The saturation field of the extended Hubbard model of poly(p-phenylene vinylene)

An infinite chain of C8H6 units is modelled by one π orbital on each of the sites A, B, C, D, E, F, G, L (carbon). Each cell's bonds, with the far end's cell offset in brackets, are of four types:
  α: G–L, with t = 2.6
  β: A–B, A–F, C–D, D–E, with t = 2.4
  γ: B–C, E–F, with t = 2.4
  δ: D–G, L–A(1), with t = 2.2
Coordination numbers are 3 for A and D, and 2 for B, C, E, F, G and L.

  H = Σ_bonds [−t T_ij + V q_i q_j] + Σ_sites (U/2) q_i²,

with T_ij = Σ_σ (c†_iσ c_jσ + h.c.) and q_i = n_i − 1. Here V = 3 and U = 8. Energies are in eV. There is n = 1 electron per site. A field adds −ω times the total Sᶻ. What is the least ω = ω_c at which the state with all spins up is a ground state?

Bounds are rounded outwards (lower ones down, upper ones up), and Lanczos's values of Δ up. Percentages come from the printed bounds.

A lower bound on ω_c. The polarized state cannot hop, and is an eigenstate of H with energy 0 per site. If one flipped spin changes H by Δ, a dilute gas of them wins for ω < −Δ. Apply 2 S⁻_A − S⁻_B + S⁻_C − 2 S⁻_D + S⁻_E − S⁻_F + S⁻_G − S⁻_L, summed over the cells R with phase exp(ikR) at k = 0. Lanczos's recursion from this state has the diagonal elements 0, 5, ≈7.9221, ≈8.0140, ≈7.6786 and squared couplings 1838/35, ≈31.199, ≈39.628, ≈21.092. Numbers marked ≈ are rounded from exact fractions, which the later steps use. Two vectors give Δ = 2.5 − √(6.25 + 1838/35) ≤ −5.1657, and further ones −5.9974, −6.2085 and −6.2395.
A larger basis has every configuration, up to translation, that H reaches in a few steps from a flip within one site. With 140 of them, the lowest Δ is about −6.250 at k = 0, −6.244 at π/6, −6.226 at π/3, −6.198 at π/2, −6.163 at 2π/3, −6.131 at 5π/6 and −6.117 at π. At k = 0 the proved bounds are:
steps | configurations | ω_c is at least
1 | 26 | 5.1934
2 | 50 | 6.0068
3 | 74 | 6.2217
4 | 94 | 6.2449
6 | 140 | 6.2504
9 | 202 | 6.2507
Going on to 268 configurations adds nothing at this precision.
The flip can also fall apart. A hole at k = 0 changes H by at most −1.4589, and a distant down electron at k = 0 by at most −1.4589, so ω_c ≥ 2.9178, which is no better.

An upper bound. Spread the terms of one cell of H − ωSᶻ over equivalent places in a cluster operator h, or in several (I, II, …). The whole is then a positive sum of symmetric copies of these, so if all spins up is lowest in each, it is an exact ground state. The table has the least ω for which this was proved, with each type of term's total shared equally and with the shares optimized. In equal sharing, each of several clusters counts once for every symmetric copy that it has per cell. The equivalent sites are A ~ D, B ~ C ~ E ~ F and G ~ L. Sites are named by position, so B1 is site B of cell 1.
row | sites | bonds | equal weights | optimized | excess over 6.2507 | seconds
(a) | G0 L0; B0 C0; A0 B0; D0 G0 | 1α; 1γ; 1β; 1δ | 11.365 | 10.262 | 64% | 0.3
(b) | A0 B0 C0; D0 G0 L0 | 1β 1γ; 1α 1δ | 11.875 | 8.206 | 31% | 0.3
(c) | C0 D0 G0 L0; A0 B0 C0 F0 | 1α 1β 1δ; 2β 1γ | 10.020 | 7.536 | 21% | 0.5
(d) | C0 D0 G0 L0; A0 B0 C0 D0 | 1α 1β 1δ; 2β 1γ | 10.676 | 7.450 | 19% | 0.5
(e) | B0 C0 D0 G0 L0 | 1α 1β 1γ 1δ | 10.138 | 7.351 | 18% | 0.4
(f) | B0 C0 D0 E0 G0 L0 | 1α 2β 1γ 1δ | 8.202 | 6.782 | 8.5% | 2
(g) | B0 C0 D0 E0 F0 G0 L0 | 1α 2β 2γ 1δ | 8.858 | 6.552 | 4.8% | 3

Row (a), with sites numbered from 1 as listed, has bonds α 12 in I, γ 12 in II, β 12 in III and δ 12 in IV. At ω = 10.27, take
  h on I = −2.6 T_12 + 2.307(q_1² + q_2²)/2 + 3 q_1 q_2 − 11.125(Sᶻ_1 + Sᶻ_2)/2.
  h on II = −4.8 T_12 + 4.72(q_1² + q_2²)/2 + 6 q_1 q_2 − 20.54(Sᶻ_1 + Sᶻ_2)/2.
  h on III = −9.6 T_12 + 5.502 q_1² + 11.28 q_2² + 12 q_1 q_2 − 14.084 Sᶻ_1 − 20.54 Sᶻ_2.
  h on IV = −4.4 T_12 + 2.498 q_1² + 5.693 q_2² + 6 q_1 q_2 − 6.456 Sᶻ_1 − 9.415 Sᶻ_2.
All spins up has −5.5625, −10.27, −17.312 and −7.9355. With Sᶻ lower by ½, 1, 3/2, … the lowest levels exceed that by about 1.33, 0.004, 6.90, 11.13 on I; 2.70, 0.009, 12.97, 20.54 on II; 6.44, 0.01, 24.67, 34.62 on III; 3.08, 0.007, 11.52, 15.87 on IV. So ω_c ≤ 10.27. The table's 10.262 has a separate certificate, not shown, with less rounded coefficients.

Row (b) has bonds β 12, γ 23 in I and α 23, δ 12 in II. At ω = 8.21, take
  h on I = −9.6 T_12 − 4.8 T_23 + 5.461 q_1² + 18.422 q_2² − 2.422 q_3² + 12 q_1 q_2 + 6 q_2 q_3 − 11.324 Sᶻ_1 − 25.993 Sᶻ_2 − 6.847 Sᶻ_3.
  h on II = −2.6 T_23 − 4.4 T_12 + 2.539 q_1² + 9.188 q_2² − 1.188 q_3² + 3 q_2 q_3 + 6 q_1 q_2 − 5.096 Sᶻ_1 − 12.628 Sᶻ_2 − 3.792 Sᶻ_3.
All spins up has −22.082 and −10.758. The levels exceed that by about 0.005, 0.009, 1.70, 7.45, 34.31, 44.16 on I; 0.12, 0.004, 1.00, 3.92, 16.64, 21.52 on II. So ω_c ≤ 8.21. The table's 8.206 has a separate certificate.

Row (e) has bonds α 45, β 23, γ 12, δ 34. At ω = 7.36, take
  h = −2.6 T_45 − 9.6 T_23 − 4.8 T_12 − 4.4 T_34 + 8 q_3² − 0.795 q_1² + 16.795 q_2² + 8.546 q_4² − 0.546 q_5² + 3 q_4 q_5 + 12 q_2 q_3 + 6 q_1 q_2 + 6 q_3 q_4 − 14.72 Sᶻ_3 − 6.276 Sᶻ_1 − 23.164 Sᶻ_2 − 11.517 Sᶻ_4 − 3.203 Sᶻ_5.
All spins up has −29.44. The levels exceed that by about 0.48, 0.02, 0.53, 1.41, 4.47, 8.40, 18.32, 23.33, 49.27, 58.88. So ω_c ≤ 7.36. The table's 7.351 has a separate certificate.

Row (f) has bonds α 56, β 23 34, γ 12, δ 35. At ω = 6.79, take
  h = −2.6 T_56 − 9.021 T_23 − 0.579 T_34 − 4.8 T_12 − 4.4 T_35 + 8 q_3² + 0.381 q_1² + 15.004 q_2² + 0.615 q_4² + 8.557 q_5² − 0.557 q_6² + 3 q_5 q_6 + 4.389 q_2 q_3 + 7.611 q_3 q_4 + 6 q_1 q_2 + 6 q_3 q_5 − 13.58 Sᶻ_3 − 6.434 Sᶻ_1 − 19.856 Sᶻ_2 − 0.87 Sᶻ_4 − 10.29 Sᶻ_5 − 3.29 Sᶻ_6.
All spins up has −27.16. The levels exceed that by about 0.48, 0.01, 0.02, 0.51, 1.49, 2.46, 6.37, 9.41, 19.27, 23.66, 45.57, 54.32. So ω_c ≤ 6.79. The table's 6.782 has a separate certificate.

Row (g) is best, and equal weights reach only 8.202. Result: 6.2507 ≤ ω_c ≤ 6.552 eV. So no larger complex can lie more than 0.3013 per flip below the best of the trial states. The upper bound comes from row (g), by a separate certificate that is not shown.